A copper complex with 18 nuclei, in a field

An electron spin 1/2 has H = 800 Sᶻ + Σ A S·I (model values, MHz) with 1 × ⁶³Cu (I = 3/2, A = 60), 8 × ¹⁴N (I = 1, A = 40), 1 × ¹H (I = 1/2, A = −4) and 8 × ¹⁴N (I = 1, A = −50). Bound the lowest energy E at M = Sᶻ + Σ Iᶻ = −15/2, −1/2 and 11/2.

Bounds are rounded outwards (lower ones down, upper ones up), and the pieces' minima and the coefficients in Hψ/ψ are rounded down. Gains and percentages come from the printed bounds.

A star of bonds has no sign problem, so by Perron–Frobenius each group's total spin K is maximal in the lowest state, K = (3/2, 8, 1/2, 8). Give each a piece A S·K + βSᶻ − μm, with m = Sᶻ + Kᶻ. These sum to H − μM if Σβ = 800 + 3μ, and then E ≥ μM + the sum of their minima. Their lower Breit–Rabi levels are −A/4 − μm − ½√(A²(K+½)² + 2Aβm + β²), or AK/2 ± β/2 − μm in the stretched states m = ±(K+½). With μ = 0, β = (401, 399, 0, 0) gives E ≥ −251.285 − 368.540 − 1.000 − 200.000 = −820.825 at every M.

Barta's bound is E ≥ min Hψ/ψ for any ψ > 0, with the off-diagonal elements made negative. View a group as 2K qubits with n up, and take ψ = Π zⁿ. To the diagonal energy, flip-flops add −Σ|A|z(2K − n)/2 with the electron up, and −Σ|A|n/(2z) with it down.

M = −15/2. The basis state Sᶻ = −1/2, Kᶻ = (3/2, 0, −1/2, −8) gives E ≤ −(800 + 60×3/2 + 4×1/2 + 50×8)/2 = −646. With μ = −19 the minima are:
  A = 60, β = 173, at m = 1: −15 + 19 − ½√(120² + 20760 + 173²) ≥ −123.563
  A = 40, β = 782, at m = −1/2: −10 − 9.5 − ½√(340² − 31280 + 782²) ≥ −436.587
  A = −4, β = −20, at m = −1 (stretched): −1 + 10 − 19 ≥ −10.000
  A = −50, β = −192, at m = −15/2: 12.5 − 142.5 − ½√(425² − 144000 + 192²) ≥ −265.545
So E ≥ −123.563 − 436.587 − 10.000 − 265.545 + 142.5 = −693.195. With z = (2.69, 1.88, 0.0613, 0.449), Hψ/ψ is at least:
  electron up, Σn = 10: −627.423 + 110.7n₁ + 57.6n₂ − 1.878n₃ − 13.775n₄, least at (0, 0, 0, 10): −765.173
  electron down, Σn = 11: −396 − 41.153n₁ − 30.639n₂ − 30.627n₃ − 30.68n₄, least at (3, 0, 0, 8): −764.899
So E ≥ −765.173 by Barta. Diagonalizing 152 states certifies [−681.129, −681.128], with ⟨Kᶻ⟩ ≈ (1.04, 0.24, −0.50, −7.81).

M = −1/2. The basis state Sᶻ = −1/2, Kᶻ = (3/2, 7, −1/2, −8) gives E ≤ −(800 + 60×3/2 + 40×7 + 4×1/2 + 50×8)/2 = −786. With μ = −13.7 the minima are:
  A = 60, β = 332.9, at m = 1: −15 + 13.7 − ½√(120² + 39948 + 332.9²) ≥ −204.506
  A = 40, β = 596, at m = 13/2: −10 + 89.05 − ½√(340² + 309920 + 596²) ≥ −362.747
  A = −4, β = −15, at m = −1 (stretched): −1 + 7.5 − 13.7 ≥ −7.200
  A = −50, β = −155, at m = −17/2 (stretched): −200 + 77.5 − 116.45 ≥ −238.950
So E ≥ −204.506 − 362.747 − 7.200 − 238.950 + 6.85 = −806.553. With z = (2.4, 2.3, 1, 1), Hψ/ψ is at least:
  electron up, Σn = 17: −958 + 102n₁ + 66n₂, least at (0, 0, 1, 16): −958
  electron down, Σn = 18: −396 − 42.5n₁ − 28.696n₂, least at (3, 15, 0, 0): −953.94
So E ≥ −958 by Barta. Diagonalizing 254 states certifies [−797.861, −797.860], with ⟨Kᶻ⟩ ≈ (1.44, 6.99, −0.50, −7.94).

M = 11/2. The basis state Sᶻ = −1/2, Kᶻ = (3/2, 8, 1/2, −4) gives E ≤ −(800 + 60×3/2 + 40×8 − 4×1/2 + 50×4)/2 = −704. With μ = 17 the minima are:
  A = 60, β = 173, at m = 1: −15 − 17 − ½√(120² + 20760 + 173²) ≥ −159.563
  A = 40, β = 57, at m = 15/2: −10 − 127.5 − ½√(340² + 34200 + 57²) ≥ −333.108
  A = −4, β = 19, at m = 0: 1 − ½√(4² + 19²) ≥ −8.709
  A = −50, β = 602, at m = −9/2: 12.5 + 76.5 − ½√(425² + 270900 + 602²) ≥ −362.091
So E ≥ −159.563 − 333.108 − 8.709 − 362.091 + 93.5 = −769.971. With z = (2.66, 3.61, 47.1, 4.69), Hψ/ψ is at least:
  electron up, Σn = 23: −2968.8 + 109.8n₁ + 92.2n₂ + 92.2n₃ + 92.25n₄, least at (0, 16, 1, 6): −847.9
  electron down, Σn = 24: −396 − 41.279n₁ − 25.541n₂ + 1.957n₃ + 19.669n₄, least at (3, 16, 1, 4): −847.86
So E ≥ −847.9 by Barta. Diagonalizing 184 states certifies [−737.21, −737.20], with ⟨Kᶻ⟩ ≈ (1.47, 7.89, 0.50, −3.89).

Each bound's distance from the upper end of E's enclosure, relative to that end's gain below the basis state. The last two bounds optimize a log ψ that is quadratic in the n's:
M | gain | pieces | Barta | quadratic, lower | quadratic, upper
−15/2 | 35.128 | 34% | 239% | −682.72 (4.5%) | −681.112 (0.046%)
−1/2 | 11.86 | 73% | 1350% | −799.72 (16%) | −797.815 (0.38%)
11/2 | 33.2 | 98.7% | 333% | −754.91 (53%) | −737.09 (0.33%)